The π population of C1 in CH₂CHNNCHCH₂ from density matrices under an energy cap

C₄H₆N₂ is the planar all-trans zigzag CH₂–CH–N–N–CH–CH₂, numbered 1 to 6 in that order. Its chain bonds lie in the yz plane at ±30° to +y, with the even atoms towards +z, and all its angles are 120°. Its bonds, and their symmetric copies, are C1–C2 = 1.34, C2–N3 = 1.39, N3–N4 = 1.25 and C–H = 1.09 Å. Ĥ is the Coulomb Hamiltonian of 6 π electrons (38 more are frozen) in 6 orbitals: π₁² π₂² π₃² of Hartree–Fock (RHF) in cc-pVDZ, and the 3 virtual π combinations closest to the STO-3G space. Its rounded integrals define a finite-basis problem, not the continuum one. Energies are in mEh, with totals counted from E(RHF) = −263.782 Eh. The Fock levels are π₁ −562 (38% each on N3 and N4), π₂ −416 (27% each on C2 and C5), π₃ −331 (26% each on C1 and C6), π₄ 134 (26% each on N3 and N4), π₅ 298 (26% each on C2 and C5) and π₆ 373 (20% each on N3 and N4). Percentages are uncertified weights of orbitals on atoms and, below, of vectors in excitations i → a of the RHF determinant (only the largest are listed).

ψ is the lowest of 92 ¹Ag states (in C₂h), and A is the π population of C1, the number of electrons in its atomic orbital, averaged over its C₂h images. Operators are projected on these states. Atomic orbitals are the valence STO-3G functions, projected on the active orbitals and Löwdin-orthogonalized. Enclose ⟨A⟩ in ψ by semidefinite programs over the 201 elements of the one- and two-electron density matrices, given the electron number N, the spin S and an upper bound U on the energy. Bounds are rounded outwards. Widths are taken from the printed bounds; other table entries, intermediate steps and diagnostics use unrounded values.

The one-electron matrix of A has the rounded eigenvalues 0 (×4), 0.5 (×2). Filling the unrounded ones from either end with 3 pairs gives A₋ = 0 ≤ A ≤ A₊ = 2. Shell by shell, RHF gives 2×0.0238 (π₁) + 2×0.2003 (π₂) + 2×0.2551 (π₃) ≈ 0.958. Every state has ⟨O†O⟩ ≥ 0 for O ~ aa (D), a†a† (Q) and a†a (G), and ⟨O†O + OO†⟩ ≥ 0 for aaa (T1) and a†aa (T2). For O ~ a†a that keep its spin and spatial symmetry, the eigenstate ψ also obeys 6 Brillouin equations ⟨[Ĥ, O]⟩ = 0 (B) and, being the lowest, stability, ⟨[O†, [Ĥ, O]]⟩ ≥ 0 (St). So ⟨A⟩ lies between the extremes of A over all density matrices that pass these tests and have ⟨Ĥ⟩ ≤ U; no gap is needed. With U = −87.84, from full CI, verified dual solutions give these intervals, whose widths are in units of 0.0125, the distance from RHF's 0.9584 to the uncertified true 0.9709:
conditions | largest block | seconds | energy ≥ | ⟨A⟩ | width
D and occupations ≤ 2 | 12 | 0.19 | −1222 | [A₋, A₊] | 160
DQ | 12 | 0.25 | −482 | [0.60, 1.36] | 61
DQG | 18 | 0.53 | −92.7 | [0.89, 1.05] | 13
DQG + B | 18 | 0.49 | −92.7 | [0.955, 0.983] | 2.2
DQG + T1 + T2 | 108 | 6.7 | −87.900 | [0.962, 0.980] | 1.4
DQG + T1 + T2 + B | 108 | 6.3 | −87.900 | [0.9696, 0.9722] | 0.21

B removes 82% of the DQG width. It cannot raise the energy bound, since the relaxed set is closed under orbital rotations. T1 and T2 take the distance from that bound to U from 4.86 to 0.06, for which a square-root law predicts a width of 0.16×√(0.06/4.86) ≈ 0.018; it is 0.018. Keeping occupations between 0 and 2, DQG + B gives [0.942, 0.989] without D, [0.946, 0.986] without Q and [0.74, 1.23] without G.

On states of this N and S, with the squares O†O sorted by O's spin, the DQG certificates read, with rounded multipliers, A − 0.89 ⪰ 0.00819(U − Ĥ) + squares, whose mean in ψ includes 36% from singlet G, 32% from singlet D and 17% from triplet G; and 1.05 − A ⪰ 0.00812(U − Ĥ) + squares, whose mean in ψ includes 40% from singlet D, 32% from singlet G and 14% from triplet G. DQG's extreme one-electron density matrices (uncertified) differ most in:
element | of A | at the minimum | in ψ | at the maximum
π₃–π₅ | 0.237 | −0.061 | −0.006 | 0.085
π₂–π₄ | 0.199 | −0.069 | 0.029 | 0.072
π₂–π₆ | 0.144 | −0.037 | −0.004 | 0.040
π₁–π₅ | 0.073 | −0.022 | 0.006 | 0.020
The minimum has |⟨[Ĥ, O]⟩| = 110 for the rotation of π₃ into π₅, and a violated doublet T2 condition, led by a†(π₁) a(π₂) a(π₃). The maximum has |⟨[Ĥ, O]⟩| = 110 for the rotation of π₃ into π₅, and a violated doublet T2 condition, led by a†(π₅) a(π₆) a(π₃).

Looser caps give these intervals, beside the extremes over genuine states under the same cap:
cap U | all ¹Ag states (uncertified) | DQG | DQG + B | DQG + B + St
none | – | [A₋, A₊] | [0.15, 1.87] | [0.47, 1.49]
0 (RHF) | [0.63, 1.31] | [0.62, 1.32] | [0.88, 1.05] | [0.88, 1.05]
−81.8 (CISD) | [0.88, 1.06] | [0.85, 1.09] | [0.948, 0.990] | [0.948, 0.990]
−87.84 (full CI) | [0.9676, 0.9743] | [0.89, 1.05] | [0.955, 0.983] | [0.955, 0.983]

Under the RHF and CISD caps, DQG + B gives a narrower interval than perfect knowledge of which density matrices belong to states would. With no cap, B and St leave 51% of DQG's interval, and B alone 86%. The RHF value, 0.95837, is first excluded by DQG + T1 + T2, and DQG + T1 + T2 + B proves that correlation in this space raises ⟨A⟩ by 0.0112 to 0.0139.